# Completing a square for each off-diagonal term: the π electrons of borirene with its C2–C3 bond stretched to 1.60 Å

Borirene (C₂H₃B, SMILES B1C=C1, with its heavy atoms numbered from the left), with its C2–C3 bond stretched from 1.35 to 1.60 Å. Bond lengths in Å: B–C2, B–C3 1.48. We keep 2 electrons in 3 localized RHF/cc-pVDZ orbitals, and freeze the other 18. Filled in the mean field: 1 = π(B–C2–C3). Empty: 2 = p(B) − p(C2) − p(C3), 3 = π*(C2–C3).

H = Σ h_pq E_pq + ½ Σ (pq|rs) (E_pq E_rs − δ_qr E_ps), where E_pq = a†_p↑ a_q↑ + a†_p↓ a_q↓. It is defined by these rounded integrals, in units of 10 millihartree, with h_pq = h_qp and (pq|rs) = (qp|rs) = (rs|pq). Any others are zero.
h11 = −79, h22 = −39, h33 = −54, h12 = 2
(11|11) = 40, (11|22) = 36, (11|33) = 41, (22|22) = 43, (22|33) = 34, (33|33) = 47
(12|12) = 7, (13|13) = 11, (23|23) = 5
(11|12) = −2, (22|12) = 5, (33|12) = −7
(13|23) = −7

Proved bounds are rounded outwards, the gaps between them come from the printed numbers, and a number after “at most” is rounded up. Means, estimates and other approximate numbers below are rounded one at a time, so a list of them can miss its exact total in the last digit, and one that shows as zero may just be small. The bounds and gains that are used to compare choices come from unrounded coefficients, so a proof with rounded ones can differ from them. Choices that are combined are tuned again together, so their gains do not simply add.

The aim is to bound the lowest energy E with one up and one down electron from below, by using the Cauchy–Schwarz inequality to trade every term that moves electrons for terms that only count them.

## A trial state

H is small enough to diagonalize numerically, so we use the ground state and its energy to choose a short trial state, allowing up to nine configurations and 30 determinants in all. For an upper bound, mix these configurations, where |200⟩ means a†_1↑ a†_1↓ acting on the vacuum, and so on:
φ1 = |200⟩
φ2 = |002⟩
φ3 = |020⟩
The determinant |200⟩ has the energy −2·79 + 40 = −118. By the Slater–Condon rules, the lower triangle of ⟨φi|H + 118|φj⟩ is
φ1: 0
φ2: 11, 57
φ3: 7, 5, 83
Take ψ = 50 φ1 − 9 φ2 − 4 φ3. Then ⟨ψ|H + 118|ψ⟩ = −6395 and ⟨ψ|ψ⟩ = 2597, so E ≤ −118 − 6395/2597 ≤ −120.46.

## The terms to pay for

Write a1 = a_1↑ and b1 = a_1↓, x1 = a1†a1 and y1 = b1†b1 for their occupations, x1′ = 1 − x1, and so on. Let D be the part of H that is diagonal in these occupations. The ground state can be taken even or odd under reversing all spins. Then a term and its mirror image have the same mean, so we add their coefficients, and we average over each determinant and its mirror image. Measured from −118, D has the values
|200⟩ 0, |↑0↓⟩ 26, |↑↓0⟩ 36, |002⟩ 57, |0↑↓⟩ 59, |020⟩ 83

The amplitude of a single hop can depend on the other occupations. Wherever the hop can act, we can rewrite it by using x + x′ = 1 and the fixed numbers of electrons: the x add up to 1 and the y add up to 1. We choose the form whose pieces will be cheapest, which usually means factors that are rarely 1 in ψ:
a2†a1: 4 − 4 y1 + 10 y2 − 14 y3 becomes 14 y2 − 10 y3

The rest of H is then Σ t (X + X†), with these terms.

| term | X | t | 2t ⟨X⟩ in ψ |
| --- | --- | --- | --- |
| 1 | a1†b2†b1a2 | 7 | 0.00 |
| 2 | a1†b3†b1a3 | 11 | 0.00 |
| 3 | a2†b2†b1a1 | 7 | −1.08 |
| 4 | a2†b3†b1a3 | −14 | 0.00 |
| 5 | a2†b3†b2a3 | 5 | 0.00 |
| 6 | a3†b3†b1a1 | 11 | −3.81 |
| 7 | a3†b3†b1a2 | −14 | 0.00 |
| 8 | a3†b3†b2a2 | 5 | 0.14 |
| 9 | y2a2†a1 | 14 | 0.00 |
| 10 | y3a2†a1 | −10 | 0.00 |

## Choosing how to factor each term

If X = ±A†B, and α and β are positive with αβ ≥ t², then
α A†A + β B†B + t (X + X†) = (αA ± tB)†(αA ± tB)/α + (β − t²/α) B†B ≥ 0.
So the term can be traded for −α A†A − β B†B, which is diagonal. In a state where these two have the means p and q, the best ratio is α/β = q/p, and the trade costs 2|t| √(pq). We want the factoring with the smallest pq, among those with at most two fermion operators in each factor. To estimate p and q, use ψ, adding 0.001 to the probability of every determinant, without normalizing again, so that none is free.

Term 3, a2†b2†b1a1:
(b2a2)†(b1a1): ⟨x2y2⟩ ≈ 0.00716 and ⟨x1y1⟩ ≈ 0.96365, which costs about 1.16
−(b1†a2)†(b2†a1): ⟨x2y1′⟩ ≈ 0.00816 and ⟨x1y2′⟩ ≈ 0.96465, which costs about 1.24
(a1†a2)†(b2†b1): ⟨x1′x2⟩ ≈ 0.0092 and ⟨y1y2′⟩ ≈ 0.9656, which costs about 1.32
(b1†b2)†(a2†a1): ⟨y1′y2⟩ ≈ 0.0092 and ⟨x1x2′⟩ ≈ 0.9656, which costs about 1.32
−(a1†b2)†(a2†b1): ⟨x1′y2⟩ ≈ 0.00816 and ⟨x2′y1⟩ ≈ 0.96465, which costs about 1.24
(a1†b1†)†(a2†b2†): ⟨x1′y1′⟩ ≈ 0.04135 and ⟨x2′y2′⟩ ≈ 0.99784, which costs about 2.84
Take (b2a2)†(b1a1).

Term 6, a3†b3†b1a1:
(b3a3)†(b1a1): ⟨x3y3⟩ ≈ 0.03219 and ⟨x1y1⟩ ≈ 0.96365, which costs about 3.87
−(b1†a3)†(b3†a1): ⟨x3y1′⟩ ≈ 0.0332 and ⟨x1y3′⟩ ≈ 0.9646, which costs about 3.94
(a1†a3)†(b3†b1): ⟨x1′x3⟩ ≈ 0.0342 and ⟨y1y3′⟩ ≈ 0.9656, which costs about 4.00
(b1†b3)†(a3†a1): ⟨y1′y3⟩ ≈ 0.0342 and ⟨x1x3′⟩ ≈ 0.9656, which costs about 4.00
−(a1†b3)†(a3†b1): ⟨x1′y3⟩ ≈ 0.0332 and ⟨x3′y1⟩ ≈ 0.9646, which costs about 3.94
(a1†b1†)†(a3†b3†): ⟨x1′y1′⟩ ≈ 0.04135 and ⟨x3′y3′⟩ ≈ 0.97281, which costs about 4.41
Take (b3a3)†(b1a1).

Term 7, a3†b3†b1a2:
(b3a3)†(b1a2): ⟨x3y3⟩ ≈ 0.032 and ⟨x2y1⟩ ≈ 0.001, which costs about 0.16
−(b1†a3)†(b3†a2): ⟨x3y1′⟩ ≈ 0.0332 and ⟨x2y3′⟩ ≈ 0.0082, which costs about 0.46
(a2†a3)†(b3†b1): ⟨x2′x3⟩ ≈ 0.0342 and ⟨y1y3′⟩ ≈ 0.9656, which costs about 5.09
(b1†b3)†(a3†a2): ⟨y1′y3⟩ ≈ 0.0342 and ⟨x2x3′⟩ ≈ 0.0092, which costs about 0.50
−(a2†b3)†(a3†b1): ⟨x2′y3⟩ ≈ 0.0332 and ⟨x3′y1⟩ ≈ 0.9646, which costs about 5.01
(a2†b1†)†(a3†b3†): ⟨x2′y1′⟩ ≈ 0.0352 and ⟨x3′y3′⟩ ≈ 0.9728, which costs about 5.18
Take (b3a3)†(b1a2).

Term 9, y2a2†a1:
(b2a2)†(b2a1): ⟨x2y2⟩ ≈ 0.007 and ⟨x1y2⟩ ≈ 0.001, which costs about 0.07
−(a1†b2)†(a2†b2): ⟨x1′y2⟩ ≈ 0.008 and ⟨x2′y2⟩ ≈ 0.002, which costs about 0.11
(y2)†(a2†a1): ⟨y2⟩ ≈ 0.00916 and ⟨x1x2′⟩ ≈ 0.96565, which costs about 2.63
(a1†a2)†(y2): ⟨x1′x2⟩ ≈ 0.0092 and ⟨y2⟩ ≈ 0.0092, which costs about 0.26
Take (b2a2)†(b2a1).

Term 10, y3a2†a1:
(b3a2)†(b3a1): ⟨x2y3⟩ ≈ 0.001 and ⟨x1y3⟩ ≈ 0.001, which costs about 0.02
−(a1†b3)†(a2†b3): ⟨x1′y3⟩ ≈ 0.033 and ⟨x2′y3⟩ ≈ 0.033, which costs about 0.66
(y3)†(a2†a1): ⟨y3⟩ ≈ 0.0342 and ⟨x1x2′⟩ ≈ 0.9656, which costs about 3.63
(a1†a2)†(y3): ⟨x1′x2⟩ ≈ 0.009 and ⟨y3⟩ ≈ 0.034, which costs about 0.35
Take (b3a2)†(b3a1).

## Balancing the squares

Factor the other terms by the same rule. The bound will be the lowest value of what is left of D, so no determinant may be lowered too far. Each proof is tuned with a small margin for rounding and a slight preference for small α and β, which can lower its bound a little. With the ratios that suit ψ, |↑↓0⟩ would be left at about −29.4. Shifting the ratios numerically, to make the lowest value as high as possible, gives these.

| term | t | X | α A†A | β B†B | slack in ψ |
| --- | --- | --- | --- | --- | --- |
| 1 | 7 | (b2a1)†(b1a2) | 7 x1y2 | 7 x2y1 | 0.00 |
| 2 | 11 | (b3a1)†(b1a3) | 11 x1y3 | 11 x3y1 | 0.00 |
| 3 | 7 | (b2a2)†(b1a1) | 66 x2y2 | 0.75 x1y1 | 0.05 |
| 4 | −14 | (b3a2)†(b1a3) | 14 x2y3 | 14 x3y1 | 0.00 |
| 5 | 5 | (b3a2)†(b2a3) | 5 x2y3 | 5 x3y2 | 0.00 |
| 6 | 11 | (b3a3)†(b1a1) | 52.7 x3y3 | 2.3 x1y1 | 0.05 |
| 7 | −14 | (b3a3)†(b1a2) | 4.63 x3y3 | 42.4 x2y1 | 0.14 |
| 8 | 5 | (b3a3)†(b2a2) | 2.52 x3y3 | 9.93 x2y2 | 0.28 |
| 9 | 14 | (b2a2)†(b2a1) | 9.21 x2y2 | 21.3 x1y2 | 0.06 |
| 10 | −10 | (b3a2)†(b3a1) | 10 x2y3 | 10 x1y3 | 0.00 |

What is left of D is
|200⟩ −3.05, |↑0↓⟩ 3, |↑↓0⟩ −2.85, |002⟩ −2.85, |0↑↓⟩ 42, |020⟩ −2.14
Its lowest value gives E ≥ −118 − 3.05 = −121.05. That is at most 0.59 below the upper bound. The slacks in the table account for 0.58, and determinants that are left above the lowest for 0.01.

## Looking for better squares

No ratios can do much better with these squares, because they can't rule out a mixture of determinants with about these probabilities, each including its mirror image, in which the terms lower the energy by as much as the squares allow:
|200⟩ 0.940, |↑↓0⟩ 0.0088, |002⟩ 0.041, |020⟩ 0.010
These are rounded, and any under 0.000001 are left out, so they may not add up to exactly 1.

A new square can help only if it rules that mixture out.
- Another factoring can help only if its pq is smaller for the mixture.
- Putting 1 = a†a + aa† between A† and B, for any spin orbital, gives factors with one more fermion operator, which lower fewer determinants.
- A square of two products lets its term lower the energy, whatever its sign in ψ. If the term doesn't really lower the energy, add a third product that cancels the other two on ψ. Its cross terms change other terms' coefficients.

For each term, we scan all the other factorings, and all the ways to insert 1 just once in its present factoring, to find which cost least for the mixture. We also scan the terms' factors for a third product that cancels well. The candidates are the most promising few of each kind, judged by their costs and by the terms' signs in ψ.

With the best unrounded ratios, the squares so far give about −121.02. Here are the candidates that the scan picks, with costs from the unrounded probabilities, and each with the rise from that when all the ratios are balanced again (computed, not proved).
1. Factor some of term 1 as −(b1†a1)†(b2†a2). Its cost for the mixture goes from 0.06 to 0.06. Rise: 0.00.
2. Factor some of term 2 as −(b1†a1)†(b3†a3). Its cost for the mixture goes from 0.00 to 0.00. Rise: 0.00.
3. Square b3a3 − b1a2 − 2.3 b2a2 for term 7. That term's full cost for the mixture is 0.37, and it contributes 0.00 in ψ. Rise: 0.00.
4. Square b3a3 + b2a2 + 0.26 b1a1 for term 8. That term's full cost for the mixture is 0.20, and it contributes 0.14 in ψ. Rise: 0.35.
5. Square b2a2 + b2a1 − 0.44 b3a3 for term 9. That term's full cost for the mixture is 0.19, and it contributes 0.00 in ψ. Rise: 0.00.
We add them in turn, largest rise first, and keep up to four that each gain more than 0.03 plus 6% of the gap to the upper bound, both alone and on top of those already kept. If together they close less than 15% of that gap, we keep none.
Take candidate 4, for a bound of about −120.67.

What can't be ruled out now is a mixture of determinants with about these probabilities, each including its mirror image, in which the terms lower the energy by as much as the squares allow:
|200⟩ 0.951, |↑↓0⟩ 0.0070, |002⟩ 0.035, |020⟩ 0.0063
These are rounded, and any under 0.000001 are left out, so they may not add up to exactly 1.

With the best unrounded ratios, the squares so far give about −120.67. Here are the candidates that the scan picks, with costs from the unrounded probabilities, and each with the rise from that when all the ratios are balanced again (computed, not proved).
1. Factor some of term 1 as −(b1†a1)†(b2†a2). Its cost for the mixture goes from 0.05 to 0.05. Rise: 0.00.
2. Factor some of term 2 as −(b1†a1)†(b3†a3). Its cost for the mixture goes from 0.00 to 0.00. Rise: 0.00.
3. Square b3a3 − b1a2 − 2.3 b2a2 for term 7. That term's full cost for the mixture is 0.31, and it contributes 0.00 in ψ. Rise: 0.16.
4. Square b2a2 + b2a1 − 0.44 b3a3 for term 9. That term's full cost for the mixture is 0.13, and it contributes 0.00 in ψ. Rise: 0.16.
Take candidate 3, for a bound of about −120.51.

We allow only two rounds, so we stop here.

## The improved proof

With |A|² = A†A, subtract
20.2|b3a3 + b2a2 + 0.26 b1a1|², which takes 20.2 x3y3 + 20.2 x2y2 + 1.36552 x1y1 from D
6.6|b3a3 − b1a2 − 2.3 b2a2|², which takes 6.6 x3y3 + 6.6 x2y1 + 34.914 x2y2 from D
That leaves t = 1.748 for term 3, t = 5.748 for term 6, t = −7.4 for term 7, t = −0.02 for term 8 and t = −1.18 for term 9.

| term | t | X | α A†A | β B†B | slack in ψ |
| --- | --- | --- | --- | --- | --- |
| 1 | 7 | (b2a1)†(b1a2) | 7 x1y2 | 7 x2y1 | 0.00 |
| 2 | 11 | (b3a1)†(b1a3) | 11 x1y3 | 11 x3y1 | 0.00 |
| 3 | 1.748 | (b2a2)†(b1a1) | 29 x2y2 | 0.11 x1y1 | 0.02 |
| 4 | −14 | (b3a2)†(b1a3) | 14 x2y3 | 14 x3y1 | 0.00 |
| 5 | 5 | (b3a2)†(b2a3) | 5 x2y3 | 5 x3y2 | 0.00 |
| 6 | 5.748 | (b3a3)†(b1a1) | 31.5 x3y3 | 1.05 x1y1 | 0.00 |
| 7 | −7.4 | (b3a3)†(b1a2) | 1.03 x3y3 | 53.4 x2y1 | 0.03 |
| 8 | −0.02 | (b3a3)†(b2a2) | 0.01 x3y3 | 0.06 x2y2 | 0.00 |
| 9 | −1.18 | (b2a2)†(b2a1) | 0.52 x2y2 | 2.7 x1y2 | 0.00 |
| 10 | −10 | (b3a2)†(b3a1) | 10 x2y3 | 10 x1y3 | 0.00 |

What is left of D is
|200⟩ −2.52552, |↑0↓⟩ 3, |↑↓0⟩ −2.35, |002⟩ −2.34, |0↑↓⟩ 42, |020⟩ −1.694
Its lowest value gives E ≥ −118 − 2.52552 = −120.52552. That is at most 0.07 below the upper bound. The slacks in the table account for 0.05, the squares of three products for 0.00, and determinants that are left above the lowest for 0.01. Rounding accounts for the remaining 0.01.

## Result

So, rounding outwards, −120.53 ≤ E ≤ −120.46 is proved for this Hamiltonian. The window is 0.07 wide (about 0.70 millihartree), against the 2.46 by which the upper bound lies below the lowest determinant. Diagonalizing in floating point gives E ≈ −120.49, which isn't part of the proof.

# The same method for one C–N π bond and one lone pair of the molecule N=C=C=S with its H–N–C2–C3 dihedral at 130°

The molecule C₂HNS (SMILES N=C=C=S, with its heavy atoms numbered from the left), turned about its N–C2 bond so that the dihedral H–N–C2–C3 is 130° (from 180°). Bond lengths in Å: N–C2 1.23. We keep 4 electrons in 3 localized RHF/6-31G orbitals, and freeze the other 32. Filled in the mean field: 1 = sp(N), 2 = π(N–C2). Empty: 3 = π*(N–C2).

H = Σ h_pq E_pq + ½ Σ (pq|rs) (E_pq E_rs − δ_qr E_ps), where E_pq = a†_p↑ a_q↑ + a†_p↓ a_q↓. It is defined by these rounded integrals, in units of 10 millihartree, with h_pq = h_qp and (pq|rs) = (qp|rs) = (rs|pq). Any others are zero.
h11 = −221, h22 = −190, h33 = −155, h12 = 1, h23 = −29
(11|11) = 73, (11|22) = 46, (11|33) = 48, (22|22) = 49, (22|33) = 50, (33|33) = 54
(12|12) = 3, (13|13) = 4, (23|23) = 15
(11|23) = 15, (22|23) = 3, (33|23) = 1
(12|13) = 3

The aim is to bound the lowest energy E with two up and two down electrons from below, by using the Cauchy–Schwarz inequality to trade every term that moves electrons for terms that only count them.

## A trial state

H is small enough to diagonalize numerically, so we use the ground state and its energy to choose a short trial state, allowing up to nine configurations and 30 determinants in all. For an upper bound, mix these configurations, where |2↑↓⟩ means a†_1↑ a†_1↓ a†_2↑ a†_3↓ acting on the vacuum, and so on:
φ1 = |220⟩
φ2 = |202⟩
φ3 = |022⟩
φ4 = |2↑↓⟩ − |2↓↑⟩
The determinant |220⟩ has the energy −2·221 − 2·190 + 73 + 49 + 4·46 − 2·3 = −522. By the Slater–Condon rules, the lower triangle of ⟨φi|H + 522|φj⟩ is
φ1: 0
φ2: 15, 81
φ3: 4, 3, 105
φ4: 2, −2, −6, 108
Take ψ = 50 φ1 − 9 φ2 − 2 φ3 − φ4. Then ⟨ψ|H + 522|ψ⟩ = −7363 and ⟨ψ|ψ⟩ = 2587, so E ≤ −522 − 7363/2587 ≤ −524.84.

## The terms to pay for

The ground state can be taken even or odd under reversing all spins. Then a term and its mirror image have the same mean, so we add their coefficients, and we average over each determinant and its mirror image. Measured from −522, D has the values
|220⟩ 0, |↑2↓⟩ 37, |2↑↓⟩ 39, |↑↓2⟩ 78, |202⟩ 81, |022⟩ 105

The amplitude of a single hop can depend on the other occupations. Wherever the hop can act, we can rewrite it by using x + x′ = 1 and the fixed numbers of electrons: the x′ add up to 1 and the y′ add up to 1. We choose the form whose pieces will be cheapest, which usually means factors that are rarely 1 in ψ:
a2†a1: 2 becomes 2 y1′ + 2 y2′ + 2 y3′
a3†a2: −58 + 24 x1 + 30 y1 + 6 y2 + 2 y3 becomes −26 y1′ − 2 y2′ + 2 y3′

The rest of H is then Σ t (X + X†), with these terms.

| term | X | t | 2t ⟨X⟩ in ψ |
| --- | --- | --- | --- |
| 1 | a1†b2†b1a2 | 3 | 0.00 |
| 2 | a1†b3†b1a2 | 6 | 0.00 |
| 3 | a1†b3†b1a3 | 4 | 0.00 |
| 4 | a2†b2†b1a1 | 3 | 0.04 |
| 5 | a2†b3†b1a1 | 6 | −0.01 |
| 6 | a2†b3†b2a3 | 15 | 0.01 |
| 7 | a3†b3†b1a1 | 4 | −0.31 |
| 8 | a3†b3†b2a2 | 15 | −5.22 |
| 9 | y1′a2†a1 | 2 | 0.00 |
| 10 | y2′a2†a1 | 2 | 0.00 |
| 11 | y3′a2†a1 | 2 | 0.00 |
| 12 | y1′a3†a2 | −26 | 0.00 |
| 13 | y2′a3†a2 | −2 | −0.01 |
| 14 | y3′a3†a2 | 2 | −0.08 |

## Choosing how to factor each term

Term 5, a2†b3†b1a1:
(b3a2)†(b1a1): ⟨x2y3⟩ ≈ 0.006 and ⟨x1y1⟩ ≈ 1.002, which costs about 0.93
−(b1†a2)†(b3†a1): ⟨x2y1′⟩ ≈ 0.0035 and ⟨x1y3′⟩ ≈ 0.9688, which costs about 0.70
(a1†a2)†(b3†b1): ⟨x1′x2⟩ ≈ 0.00455 and ⟨y1y3′⟩ ≈ 0.96976, which costs about 0.80
(b1†b3)†(a2†a1): ⟨y1′y3⟩ ≈ 0.0045 and ⟨x1x2′⟩ ≈ 0.0347, which costs about 0.15
−(a1†b3)†(a2†b1): ⟨x1′y3⟩ ≈ 0.0035 and ⟨x2′y1⟩ ≈ 0.0337, which costs about 0.13
(a1†b1†)†(a2†b3†): ⟨x1′y1′⟩ ≈ 0.003 and ⟨x2′y3′⟩ ≈ 0.001, which costs about 0.02
Take (a1†b1†)†(a2†b3†).

Term 6, a2†b3†b2a3:
(b3a2)†(b2a3): ⟨x2y3⟩ ≈ 0.006 and ⟨x3y2⟩ ≈ 0.006, which costs about 0.18
−(b2†a2)†(b3†a3): ⟨x2y2′⟩ ≈ 0.0024 and ⟨x3y3′⟩ ≈ 0.0024, which costs about 0.07
(a3†a2)†(b3†b2): ⟨x2x3′⟩ ≈ 0.9698 and ⟨y2y3′⟩ ≈ 0.9698, which costs about 29.09
(b2†b3)†(a2†a3): ⟨y2′y3⟩ ≈ 0.0347 and ⟨x2′x3⟩ ≈ 0.0347, which costs about 1.04
−(a3†b3)†(a2†b2): ⟨x3′y3⟩ ≈ 0.0024 and ⟨x2′y2⟩ ≈ 0.0024, which costs about 0.07
(a3†b2†)†(a2†b3†): ⟨x3′y2′⟩ ≈ 0.0014 and ⟨x2′y3′⟩ ≈ 0.0014, which costs about 0.04
Take (a3†b2†)†(a2†b3†).

Term 7, a3†b3†b1a1:
(b3a3)†(b1a1): ⟨x3y3⟩ ≈ 0.037 and ⟨x1y1⟩ ≈ 1.002, which costs about 1.54
−(b1†a3)†(b3†a1): ⟨x3y1′⟩ ≈ 0.0035 and ⟨x1y3′⟩ ≈ 0.9688, which costs about 0.47
(a1†a3)†(b3†b1): ⟨x1′x3⟩ ≈ 0.0045 and ⟨y1y3′⟩ ≈ 0.9698, which costs about 0.53
(b1†b3)†(a3†a1): ⟨y1′y3⟩ ≈ 0.0045 and ⟨x1x3′⟩ ≈ 0.9698, which costs about 0.53
−(a1†b3)†(a3†b1): ⟨x1′y3⟩ ≈ 0.0035 and ⟨x3′y1⟩ ≈ 0.9688, which costs about 0.47
(a1†b1†)†(a3†b3†): ⟨x1′y1′⟩ ≈ 0.00255 and ⟨x3′y3′⟩ ≈ 0.96737, which costs about 0.40
Take (a1†b1†)†(a3†b3†).

Term 8, a3†b3†b2a2:
(b3a3)†(b2a2): ⟨x3y3⟩ ≈ 0.0369 and ⟨x2y2⟩ ≈ 0.9719, which costs about 5.68
−(b2†a3)†(b3†a2): ⟨x3y2′⟩ ≈ 0.0333 and ⟨x2y3′⟩ ≈ 0.9684, which costs about 5.39
(a2†a3)†(b3†b2): ⟨x2′x3⟩ ≈ 0.0347 and ⟨y2y3′⟩ ≈ 0.9698, which costs about 5.50
(b2†b3)†(a3†a2): ⟨y2′y3⟩ ≈ 0.0347 and ⟨x2x3′⟩ ≈ 0.9698, which costs about 5.50
−(a2†b3)†(a3†b2): ⟨x2′y3⟩ ≈ 0.0333 and ⟨x3′y2⟩ ≈ 0.9684, which costs about 5.39
(a2†b2†)†(a3†b3†): ⟨x2′y2′⟩ ≈ 0.0323 and ⟨x3′y3′⟩ ≈ 0.9674, which costs about 5.30
Take (a2†b2†)†(a3†b3†).

Term 12, y1′a3†a2:
(b1†a3)†(b1†a2): ⟨x3y1′⟩ ≈ 0.0035 and ⟨x2y1′⟩ ≈ 0.0035, which costs about 0.18
−(a2†b1†)†(a3†b1†): ⟨x2′y1′⟩ ≈ 0.001 and ⟨x3′y1′⟩ ≈ 0.001, which costs about 0.05
(y1′)†(a3†a2): ⟨y1′⟩ ≈ 0.00455 and ⟨x2x3′⟩ ≈ 0.96976, which costs about 3.45
(a2†a3)†(y1′): ⟨x2′x3⟩ ≈ 0.0347 and ⟨y1′⟩ ≈ 0.0045, which costs about 0.65
Take −(a2†b1†)†(a3†b1†).

## Balancing the squares

Factor the other terms by the same rule. With the ratios that suit ψ, |2↑↓⟩ would be left at about −12.2. Shifting the ratios numerically, to make the lowest value as high as possible, gives these.

| term | t | X | α A†A | β B†B | slack in ψ |
| --- | --- | --- | --- | --- | --- |
| 1 | 3 | (a2†b1†)†(a1†b2†) | 3 x2′y1′ | 3 x1′y2′ | 0.00 |
| 2 | 6 | (a2†b1†)†(a1†b3†) | 6 x2′y1′ | 6 x1′y3′ | 0.00 |
| 3 | 4 | (a3†b1†)†(a1†b3†) | 4 x3′y1′ | 4 x1′y3′ | 0.00 |
| 4 | 3 | (a1†b1†)†(a2†b2†) | 12 x1′y1′ | 0.75 x2′y2′ | 0.08 |
| 5 | 6 | (a1†b1†)†(a2†b3†) | 6.56 x1′y1′ | 5.49 x2′y3′ | 0.00 |
| 6 | 15 | (a3†b2†)†(a2†b3†) | 15 x3′y2′ | 15 x2′y3′ | 0.02 |
| 7 | 4 | (a1†b1†)†(a3†b3†) | 88 x1′y1′ | 0.19 x3′y3′ | 0.01 |
| 8 | 15 | (a2†b2†)†(a3†b3†) | 82.3 x2′y2′ | 2.74 x3′y3′ | 0.01 |
| 9 | 2 | −(a1†b1†)†(a2†b1†) | 0.46 x1′y1′ | 8.8 x2′y1′ | 0.00 |
| 10 | 2 | −(a1†b2†)†(a2†b2†) | 35 x1′y2′ | 0.12 x2′y2′ | 0.00 |
| 11 | 2 | −(a1†b3†)†(a2†b3†) | 9.6 x1′y3′ | 0.42 x2′y3′ | 0.00 |
| 12 | −26 | −(a2†b1†)†(a3†b1†) | 26 x2′y1′ | 26 x3′y1′ | 0.00 |
| 13 | −2 | −(a2†b2†)†(a3†b2†) | 0.55 x2′y2′ | 7.3 x3′y2′ | 0.01 |
| 14 | 2 | −(a2†b3†)†(a3†b3†) | 40 x2′y3′ | 0.1 x3′y3′ | 0.03 |

What is left of D is
|220⟩ −3.03, |↑2↓⟩ 12.2, |2↑↓⟩ −2.605, |↑↓2⟩ 37.1, |202⟩ −2.72, |022⟩ −2.02
Its lowest value gives E ≥ −522 − 3.03 = −525.03. That is at most 0.19 below the upper bound. The slacks in the table account for 0.16, and determinants that are left above the lowest for 0.01. Rounding accounts for the remaining 0.02.

## Looking for better squares

No ratios can do much better with these squares, because they can't rule out a mixture of determinants with about these probabilities, each including its mirror image, in which the terms lower the energy by as much as the squares allow:
|220⟩ 0.962, |↑2↓⟩ 0.000016, |2↑↓⟩ 0.0046, |↑↓2⟩ 0.000024, |202⟩ 0.032, |022⟩ 0.0019
These are rounded, and any under 0.000001 are left out, so they may not add up to exactly 1.

With the best unrounded ratios, the squares so far give about −525.00. Here are the candidates that the scan picks, with costs from the unrounded probabilities, and each with the rise from that when all the ratios are balanced again (computed, not proved).
1. Square a1†b1† + a2†b2† + 0.22 a3†b3† for term 4. That term's full cost for the mixture is 0.05, and it contributes 0.04 in ψ. Rise: 0.08.
2. Square a3†b2† + a2†b3† + a1†b1† for term 6. That term's full cost for the mixture is 0.07, and it contributes 0.01 in ψ. Rise: 0.02.
3. Factor some of term 9 as (b1†a2)†(b1†a1). Its cost for the mixture goes from 0.00 to 0.00. Rise: 0.00.
4. Factor some of term 13 as (b2†a3)†(b2†a2). Its cost for the mixture goes from 0.03 to 0.03. Rise: 0.00.
5. Square a2†b2† + a3†b2† + 0.16 a3†b3† for term 13. That term's full cost for the mixture is 0.03, and it contributes −0.01 in ψ. Rise: 0.00.
Take candidate 1, for a bound of about −524.92.

We scan again, and try five candidates, but none adds enough to keep. The best would raise the bound by about 0.01 (computed, not proved).

## The improved proof

With |A|² = A†A, subtract
18.2|a1†b1† + a2†b2† + 0.22 a3†b3†|², which takes 18.2 x1′y1′ + 18.2 x2′y2′ + 0.88088 x3′y3′ from D
That leaves t = −15.2 for term 4, t = −0.004 for term 7 and t = 10.996 for term 8.

| term | t | X | α A†A | β B†B | slack in ψ |
| --- | --- | --- | --- | --- | --- |
| 1 | 3 | (a2†b1†)†(a1†b2†) | 3 x2′y1′ | 3 x1′y2′ | 0.00 |
| 2 | 6 | (a2†b1†)†(a1†b3†) | 6 x2′y1′ | 6 x1′y3′ | 0.00 |
| 3 | 4 | (a3†b1†)†(a1†b3†) | 4 x3′y1′ | 4 x1′y3′ | 0.00 |
| 4 | −15.2 | (a1†b1†)†(a2†b2†) | 80.1 x1′y1′ | 2.89 x2′y2′ | 0.00 |
| 5 | 6 | (a1†b1†)†(a2†b3†) | 8.56 x1′y1′ | 4.21 x2′y3′ | 0.01 |
| 6 | 15 | (a3†b2†)†(a2†b3†) | 15 x3′y2′ | 15 x2′y3′ | 0.02 |
| 7 | −0.004 | (a1†b1†)†(a3†b3†) | 0.11 x1′y1′ | 0.01 x3′y3′ | 0.01 |
| 8 | 10.996 | (a2†b2†)†(a3†b3†) | 61.9 x2′y2′ | 1.96 x3′y3′ | 0.01 |
| 9 | 2 | −(a1†b1†)†(a2†b1†) | 0.61 x1′y1′ | 6.6 x2′y1′ | 0.00 |
| 10 | 2 | −(a1†b2†)†(a2†b2†) | 34 x1′y2′ | 0.12 x2′y2′ | 0.00 |
| 11 | 2 | −(a1†b3†)†(a2†b3†) | 9.4 x1′y3′ | 0.43 x2′y3′ | 0.00 |
| 12 | −26 | −(a2†b1†)†(a3†b1†) | 26 x2′y1′ | 26 x3′y1′ | 0.00 |
| 13 | −2 | −(a2†b2†)†(a3†b2†) | 0.55 x2′y2′ | 7.3 x3′y2′ | 0.01 |
| 14 | 2 | −(a2†b3†)†(a3†b3†) | 41 x2′y3′ | 0.1 x3′y3′ | 0.04 |

What is left of D is
|220⟩ −2.95088, |↑2↓⟩ 12.3, |2↑↓⟩ −2.47, |↑↓2⟩ 38.7, |202⟩ −2.66, |022⟩ −2.58
Its lowest value gives E ≥ −522 − 2.95088 = −524.95088. That is at most 0.12 below the upper bound. The slacks in the table account for 0.10, the squares of three products for 0.00, and determinants that are left above the lowest for 0.01. Rounding accounts for the remaining 0.01.

## Result

So, rounding outwards, −524.96 ≤ E ≤ −524.84 is proved for this Hamiltonian. The window is 0.12 wide (about 1.2 millihartree), against the 2.84 by which the upper bound lies below the lowest determinant. Diagonalizing in floating point gives E ≈ −524.85, which isn't part of the proof.